Order of two Bloch levels at Γ in a simple cubic lattice with space group Pm3̄n

A particle in the infinite continuum has H = −∇² + V, with

V = 0.5 C₁ − 0.3 C₂ − 0.6 C₃
C₁ = cos(x + y) + cos(x − y) + cyclic
C₂ = cos 2x cos y − cos 2x cos z + cyclic
C₃ = cos 2x cos y cos z + cyclic

Lengths are in units of a/2π and energies of (2πħ/a)²/2m, for a cube of side a. Reciprocal vectors G = (h, j, l) have integer entries, and |G|² = h² + j² + l².

At Bloch vector k = (0, 0, 0), sector A is even under (x, y, z) → (−x, y, z), and odd under (z + π, y + π, x + π) and (x + π, z + π, y + π). Sector B is even under (x, −y, z), and odd under (−x, y, z) and (x + π, −z + π, −y + π). Bound their lowest levels, E_A and E_B, and Δ = E_B − E_A. “+ cyclic” adds the two images, under x → y → z → x, of all the terms before it in its sum.

Bounds are rounded outwards (lower ones down, upper ones up). Percentages, and bounds on Δ for this V, come from the printed numbers.

Term by term V ≥ −(0.5×6 + 0.3×6 + 0.6×3) = −6.6, and subdividing the cell proves V ≥ v = −2.81.

Sector A has symmetrized waves of kinetic energy 1, 3, 5, …, of which ten are needed.

function | kinetic energy t | mean square
f₁ = cos x + cos y + cos z | 1 | 3/2
f₂ = cos x cos y cos z | 3 | 1/8
f₃ = cos 2x cos y + cos 2x cos z + cyclic | 5 | 3/2
f₄ = cos 3x + cos 3y + cos 3z | 9 | 3/2
f₅ = cos 2x cos 2y cos z + cyclic | 9 | 3/8
f₆ = cos 3x cos y − cos 3x cos z + cyclic | 10 | 3/2
f₇ = cos 3x cos y cos z + cyclic | 11 | 3/8
f₈ = cos 3x cos 2y + cos 3x cos 2z + cyclic | 13 | 3/2
f₉ = cos 3x cos 2y cos z − cos 3x cos y cos 2z + cyclic | 14 | 3/4
f₁₀ = cos 3x cos 2y cos 2z + cyclic | 17 | 3/8

C₁f₁ = 2 f₁ + 6 f₂ + f₃
C₂f₁ = (1/2) f₆
C₃f₁ = (3/2) f₂ + (1/2) f₃ + f₅ + (1/2) f₇
Vf₁ = f₁ + 2.1 f₂ + 0.2 f₃ − 0.6 f₅ − 0.15 f₆ − 0.3 f₇
C₁f₂ = (1/2) f₁ + (1/2) f₃ + (1/2) f₅
C₂f₂ = −(1/4) f₆ + (1/4) f₉
C₃f₂ = (1/8) f₁ + (1/8) f₃ + (1/8) f₄ + (1/8) f₅ + (1/8) f₈ + (1/8) f₁₀
Vf₂ = 0.175 f₁ + 0.175 f₃ − 0.075 f₄ + 0.175 f₅ + 0.075 f₆ − 0.075 f₈ − 0.075 f₉ − 0.075 f₁₀

So f₁ has energy θ = 1 + 1 = 2, and squared couplings (after normalization) w₂ = 2.1²/12 = 0.3675, w₃ = 0.2² = 0.04, w₅ = 0.6²/4 = 0.09, w₆ = 0.15² = 0.0225 and w₇ = 0.3²/4 = 0.0225. Orthogonal to f₁ and f₂, H ≥ t + v ≥ 5 − 2.81 = 2.19. So E = 1.62 is a lower bound if the Schur complement of H − E on f₁ and f₂ is nonnegative. Each other function lowers that by at most the product of its couplings over t + v − E, which leaves 3/2 × [[a, b], [b, c]], with
a = 0.38 − 0.04/0.57 − 0.09/4.57 − 0.0225/5.57 − 0.0225/6.57 ≥ 0.282
c = 0.115 − 0.030625/0.57 − (17/1280)/4.57 − 0.005625/5.57 − 0.005625/8.57 − 0.0028125/9.57 − (9/6400)/12.57 ≥ 0.056
|b| = |0.175 − 0.035/0.57 + 0.02625/4.57 + 0.01125/5.57| ≤ 0.122
As a > 0 and ac ≥ b², E_A ≥ 1.62. From above, f₁ + u f₂ has energy (2 + 0.35 u + 0.25 u²)/(1 + (1/12) u²), and u = −1.6 gives E_A ≤ 1.72.

Sector B starts at t = 1, 2, 3, …, of which 20 are needed.

function | t | mean square
g₁ = sin x | 1 | 1/2
g₂ = sin x cos y − sin x cos z | 2 | 1/2
g₃ = sin x cos y cos z | 3 | 1/8
g₄ = sin 2x cos y + sin 2x cos z | 5 | 1/2
g₅ = sin x cos 2y + sin x cos 2z | 5 | 1/2
g₆ = sin x cos 2y cos z − sin x cos y cos 2z | 6 | 1/4
g₇ = sin 2x cos 2y − sin 2x cos 2z | 8 | 1/2
g₈ = sin 3x | 9 | 1/2
g₉ = sin 2x cos 2y cos z + sin 2x cos y cos 2z | 9 | 1/4
g₁₀ = sin x cos 2y cos 2z | 9 | 1/8
g₁₁ = sin 3x cos y − sin 3x cos z | 10 | 1/2
g₁₂ = sin x cos 3y − sin x cos 3z | 10 | 1/2
g₁₃ = sin 3x cos y cos z | 11 | 1/8
g₁₄ = sin 3x cos 2y + sin 3x cos 2z | 13 | 1/2
g₁₅ = sin 2x cos 3y + sin 2x cos 3z | 13 | 1/2
g₁₆ = sin 3x cos 2y cos z − sin 3x cos y cos 2z | 14 | 1/4
g₁₇ = sin 2x cos 3y cos z − sin 2x cos y cos 3z | 14 | 1/4
g₁₈ = sin x cos 3y cos 2z − sin x cos 2y cos 3z | 14 | 1/4
g₁₉ = sin 3x cos 2y cos 2z | 17 | 1/8
g₂₀ = sin 2x cos 3y cos 2z + sin 2x cos 2y cos 3z | 17 | 1/4

C₁g₁ = 2 g₃ + g₄
C₂g₁ = −(1/2) g₂ + g₆ − (1/2) g₇ + (1/2) g₁₁
C₃g₁ = −(1/2) g₃ + (1/2) g₉ + (1/2) g₁₃
Vg₁ = 0.15 g₂ + 1.3 g₃ + 0.5 g₄ − 0.3 g₆ + 0.15 g₇ − 0.3 g₉ − 0.15 g₁₁ − 0.3 g₁₃
C₁g₃ = (1/2) g₁ + (1/2) g₄ + (1/2) g₅ + (1/2) g₉ + (1/2) g₁₀
C₂g₃ = (1/2) g₂ − (1/2) g₆ − (1/4) g₁₁ + (1/4) g₁₂ + (1/4) g₁₆ − (1/4) g₁₇ + (1/4) g₁₈
C₃g₃ = −(1/8) g₁ + (1/8) g₄ − (1/8) g₅ + (1/8) g₈ + (1/8) g₉ − (1/8) g₁₀ + (1/8) g₁₄ + (1/8) g₁₅ + (1/8) g₁₉ + (1/8) g₂₀
Vg₃ = 0.325 g₁ − 0.15 g₂ + 0.175 g₄ + 0.325 g₅ + 0.15 g₆ − 0.075 g₈ + 0.175 g₉ + 0.325 g₁₀ + 0.075 g₁₁ − 0.075 g₁₂ − 0.075 g₁₄ − 0.075 g₁₅ − 0.075 g₁₆ + 0.075 g₁₇ − 0.075 g₁₈ − 0.075 g₁₉ − 0.075 g₂₀

Here θ = 1, and w₂ = 0.15² = 0.0225, w₃ = 1.3²/4 = 0.4225, w₄ = 0.5² = 0.25, w₆ = 0.3²/2 = 0.045, w₇ = 0.15² = 0.0225, w₉ = 0.3²/2 = 0.045, w₁₁ = 0.15² = 0.0225 and w₁₃ = 0.3²/4 = 0.0225. Keeping g₁ and g₃, with E = −0.86 below 2 − 2.81:
a = 1.86 − 0.0225/0.05 − 0.25/3.05 − 0.045/4.05 − 0.0225/6.05 − 0.045/7.05 − 0.0225/8.05 − 0.0225/9.05 ≥ 1.301
c = 0.965 − 0.0225/0.05 − 0.13625/3.05 − 0.01125/4.05 − (303/6400)/7.05 − 0.01125/8.05 − 0.01125/11.05 − 0.0084375/12.05 − (27/6400)/15.05 ≥ 0.457
|b| = |0.325 + 0.0225/0.05 − 0.0875/3.05 + 0.0225/4.05 + 0.02625/7.05 + 0.01125/8.05| ≤ 0.757
As a > 0 and ac ≥ b², E_B ≥ −0.86. From above, g₁ + u g₃ has energy (1 + 0.65 u + 0.75 u²)/(1 + 0.25 u²), and u = −0.59 gives E_B ≤ 0.81.

So far −2.58 ≤ Δ ≤ −0.81, which already puts B lower. Now let P project on a sector's n functions of least kinetic energy, listed above or not. Ritz's upper bound ignores the rest. Schur's lower bound keeps the couplings to them, but lowers V to −2.81 among them. Aronszajn's lowers W = V + 2.81 ≥ 0 to WP(PWP)⁻¹PW, and also bounds the second level, which Temple's inequality needs.

sector | n | Ritz (upper) | Schur | Aronszajn | Temple | (upper − best lower)/splitting | time
A | 1 | 2.00 | 0.00 | 0.09 | no bound | 180% | 4 ms
A | 3 | 1.713 | 1.657 | 1.659 | 1.509 | 5.1% | 4 ms
A | 7 | 1.6807 | 1.6763 | 1.6764 | 1.6515 | 0.41% | 5 ms
A | 16 | 1.677289 | 1.677258 | 1.677259 | 1.676798 | 0.0028% | 6 ms
A | 37 | 1.67726137 | 1.67726136 | 1.67726136 | 1.67726117 | 9.4×10⁻⁷% | 6 ms
B | 1 | 1.00 | −0.83 | −0.82 | no bound | 172% | 4 ms
B | 3 | 0.73 | 0.51 | 0.54 | −0.44 | 18% | 3 ms
B | 7 | 0.644 | 0.607 | 0.608 | 0.273 | 3.4% | 5 ms
B | 16 | 0.6186 | 0.6163 | 0.6164 | 0.5822 | 0.21% | 5 ms
B | 37 | 0.616780 | 0.616759 | 0.616759 | 0.616048 | 0.0020% | 9 ms

Hence −1.06050237 ≤ Δ ≤ −1.06048136, and B is lower. Among all the levels at this k (uncertified), E_A is band 12 and E_B is shared by bands 4 to 6.

First-order perturbation theory gives Δ = −1. Second order gives 2 − 0.3675/2 − 0.04/4 − 0.09/8 − 0.0225/9 − 0.0225/10 ≈ 1.790 for A, which is provably too high, by about 11% of |Δ|. For B it gives 1 − 0.0225/1 − 0.4225/2 − 0.25/4 − 0.045/5 − 0.0225/7 − 0.045/8 − 0.0225/9 − 0.0225/10 ≈ 0.681, which is provably too high, by about 6.1% of |Δ|.

With λV in place of V, the two unrounded second-order sums predict Δ ≈ −λ − 0.1091 λ².

λ | predicted | certified Δ
−1 | 0.891 | [0.844, 0.845]
0.25 | −0.257 | [−0.256, −0.255]
0.5 | −0.527 | [−0.521, −0.520]
1 | −1.11 | [−1.07, −1.06]
2 | −2.44 | [−2.07, −2.06]
4 | −5.75 | [−3.83, −3.82]